A stack of four layers of electrons and holes

Fermions with the Coulomb interaction fill parallel planes, each with density 1/(πr_s²) and a neutralizing background in that plane, with no tunnelling. In Hartree units, we bound the ground-state energy per particle, ε, for d = 20, 40 and 100.

Layer | Height z | Charge | r_s | Flavours | Principal masses
1 | 0 | −1 | 60 | 4 | 1, 4
2 | d | −1 | 60 | 1 | 5, 10
3 | 2d | 1 | 60 | 2 | 0.5
4 | 3d | 1 | 50 | 1 | 1, 5

Bounds on ε are rounded outwards (lower ones down, upper ones up). Gaps and the trial's gain come from the printed numbers.

A layer with ν flavours has kinetic energy at least t = 1/(ν m r_s²), and its Fermi sea has the exchange energy −8/(3π√ν r_s), with m the masses' geometric mean and exchange reduced by the ellipse. From above, each layer is independently a sea, a polarized sea or a crystal (a polarized determinant of Gaussians on a triangular lattice). Let x be its share of the particles.

Layer | Share x | t | Exchange | Best state | Kinetic | Potential
1 | 25/111 | 0.0000347 | −0.00687 | crystal | 0.000782 | −0.01766
2 | 25/111 | 0.0000393 | −0.0140 | crystal | 0.000360 | −0.01804
3 | 25/111 | 0.000278 | −0.0100 | crystal | 0.00154 | −0.01713
4 | 36/111 | 0.000179 | −0.0163 | crystal | 0.00108 | −0.02119
So Σxt = 0.00014 and ε ≤ −0.0178.

From below (Onsager, Lieb–Narnhofer), smear each charge of layer i, and its background, over a ball of radius Rᵢ, and let zᵢⱼ be the layers' distances. By Newton's theorem that can only lower repulsion, and leaves attraction alone if Rᵢ + Rⱼ ≤ zᵢⱼ. The smeared energy is positive, once the self-energies 3x/(5R) are added. A sheet's potential is −2πn|z|, so unsmearing the backgrounds costs xᵢ⟨|zᵢⱼ + h − h′| − zᵢⱼ⟩/r_s,j² for each ordered pair of layers, h and h′ being heights in their balls. Within a layer that's 18xR/(35r_s²). For hollow shells 3/5 and 18/35 become 1/2 and 2/3.

d = 20 | 1 | 2 | 3 | 4
R | 30 | 10 | 10 | 30
R/r_s | 0.50 | 0.17 | 0.17 | 0.60
self-energy | 0.00450 | 0.01351 | 0.01351 | 0.00649
own background | 0.00097 | 0.00032 | 0.00032 | 0.00200
Opposite charges about touch for 1–3 (30 + 10 ≤ 40), 2–3 (10 + 10 ≤ 20), 1–4 (30 + 30 ≤ 60) and 2–4 (10 + 30 ≤ 40). The overlap 3–4 (10 + 30 > 20) costs 0.00014 and 1–2 (30 + 10 > 20) costs 0.00010. So ε ≥ 0.00014 − 0.03801 − 0.00361 − 0.00024, which certifies −0.0418.

d = 40 | 1 | 2 | 3 | 4
R | 55.3 | 20 | 20 | 49.6
R/r_s | 0.92 | 0.33 | 0.33 | 0.99
self-energy | 0.00244 | 0.00676 | 0.00676 | 0.00392
own background | 0.00178 | 0.00064 | 0.00064 | 0.00331
Opposite charges about touch for 2–3 (20 + 20 ≤ 40). The overlap 1–2 (55.3 + 20 > 40) costs 0.00013 and 3–4 (20 + 49.6 > 40) costs 0.00011. So ε ≥ 0.00014 − 0.01988 − 0.00637 − 0.00024, which certifies −0.0264.

d = 100 | 1 | 2 | 3 | 4
R | 65 | 50 | 50 | 54
R/r_s | 1.1 | 0.83 | 0.83 | 1.1
self-energy | 0.00208 | 0.00270 | 0.00270 | 0.00360
own background | 0.00209 | 0.00161 | 0.00161 | 0.00360
Opposite charges about touch for 2–3 (50 + 50 ≤ 100). The overlaps 1–2 and 3–4 together cost less than 0.00001. So ε ≥ 0.00014 − 0.01108 − 0.00891 − 0.00001, which certifies −0.0199.

ε ≥ | d = 20 | d = 40 | d = 100
equal shells | −0.0520 (R = 10) | −0.0291 (R = 20) | −0.0205 (R = 49)
unequal shells | −0.0370 | −0.0251 | −0.0204
unequal balls | −0.0418 | −0.0264 | −0.0199
best gap/0.0179, the trial's gain over Σxt | 107% | 41% | 12%